Bound states of a network with six attractive vertices and three leads

The wires are AB, AC, BD, CE, DF, DG, EI, FG, FI, GH, HI, HJ of length 1. Half-infinite leads start at A, F and I. A continuous ψ has the energy ∫ψ′² + Σαψ(vertex)², with α = −2 at A, B, C, E, H and J; α = 0 at D, F, G and I. Count the levels λ = −κ² below the continuum, and bound them.

Bounds on λ and κ are rounded outwards (lower ones down, upper ones up), and for the supersolution κ coth κℓ is rounded down and κ/sinh κℓ up. Percentages and factors come from the printed bounds, and are rounded up.

For given vertex values, named after the vertices, the least energy is approached with ψ linear on the wires and nearly constant on the leads:

3D² + 3F² + 3G² + H² + 3I² − J² − 2AB − 2AC − 2BD − 2CE − 2DF − 2DG − 2EI − 2FG − 2FI − 2GH − 2HI − 2HJ
= −(J + H)² + 2(H − G/2 − I/2)² + 3(D − B/3 − F/3 − G/3)² − (1/3)(B + 3A + F + G)² + 3(A − C/3 + F/3 + G/3)² − (1/3)(C + 3E − F − G)² + 3(E − F/3 − G/3 − I/3)² + (8/3)(F − G/2 − I/2)² + (3/2)(G − I)².

With three negative squares, there are exactly three negative levels. Only nine squares appear, so there is also a bounded solution at exactly zero energy.

Cutting every wire at its midpoint lowers all levels, and forcing ψ = 0 at a vertex's neighbours raises the lowest. Either way, each attractive vertex is left at the centre of a star, whose κ solves one equation.

vertex | cut star | pinned star
A | κ[1 + 2 tanh(κ/2)] = 2, κ ≤ 1.028 | unbound: Σ1/ℓ = 2 ≥ 2
B, C, E | κ[2 tanh(κ/2)] = 2, κ ≤ 1.544 | unbound: Σ1/ℓ = 2 ≥ 2
H | κ[3 tanh(κ/2)] = 2, κ ≤ 1.223 | unbound: Σ1/ℓ = 3 ≥ 2
J | κ[tanh(κ/2)] = 2, κ ≤ 2.4 | κ[coth(κ)] = 2, κ ≥ 1.91

So −5.76 ≤ λ₁ ≤ −3.64.

For given vertex values, the least energy plus κ²∫ψ² is a quadratic form. Its matrix Q has the diagonal α + κ×(leads) + Σκ coth κℓ and the off-diagonals −κ/sinh κℓ. At κ = 2.01, (κ coth κℓ, κ/sinh κℓ) is (2.083, 0.549) for ℓ = 1. Rounded down and applied to (1, 1, 1, 1, 1, 1, 1, 3, 1, 20), Q gives

A: 4.176×1 − 0.549×(1 + 1) = 3.078
B: 2.166×1 − 0.549×(1 + 1) = 1.068
C: 2.166×1 − 0.549×(1 + 1) = 1.068
D: 6.249×1 − 0.549×(1 + 1 + 1) = 4.602
E: 2.166×1 − 0.549×(1 + 1) = 1.068
F: 8.259×1 − 0.549×(1 + 1 + 1) = 6.612
G: 6.249×1 − 0.549×(1 + 1 + 3) = 3.504
H: 4.249×3 − 0.549×(1 + 1 + 20) = 0.669
I: 8.259×1 − 0.549×(1 + 1 + 3) = 5.514
J: 0.083×20 − 0.549×3 = 0.013

Such a positive vector with no negative row (a supersolution) makes Q positive semidefinite, so λ₁ ≥ −4.0401. In general Q has one negative pivot for each level below −κ². Take the pivots from A to J.

At κ = 1.999 they are 4.15, 2.07, 2.07, 6.07, 2.00, 8.17, 6.13, 4.17, 7.96, 9.2×10⁻⁵, and at 1.998 the negative one is J's −0.00092, so −3.9961 ≤ λ₁ ≤ −3.9920.
At κ = 1.297 they are 2.31, 0.759, 0.674, 3.65, 0.118, 5.62, 4.16, 2.38, 0.173, −1.20, and at 1.296 the negative ones are I's −0.11 and J's −0.016, so −1.6823 ≤ λ₂ ≤ −1.6796.
At κ = 0.948 they are 1.51, 0.072, −3.29, 4.08, 0.206, 4.09, 2.54, 1.55, 0.044, −1.95, and at 0.947 the negative ones are C's −3.4, I's −0.20 and J's −1.1, so −0.8988 ≤ λ₃ ≤ −0.8968.

Against those upper bounds, κ² of the deepest cut stars overstates the binding energies by at most 45%, 42% and a factor of 2.7, and the supersolution, with κ set just above the numerical ground state's, overstates the first by at most 1.3%.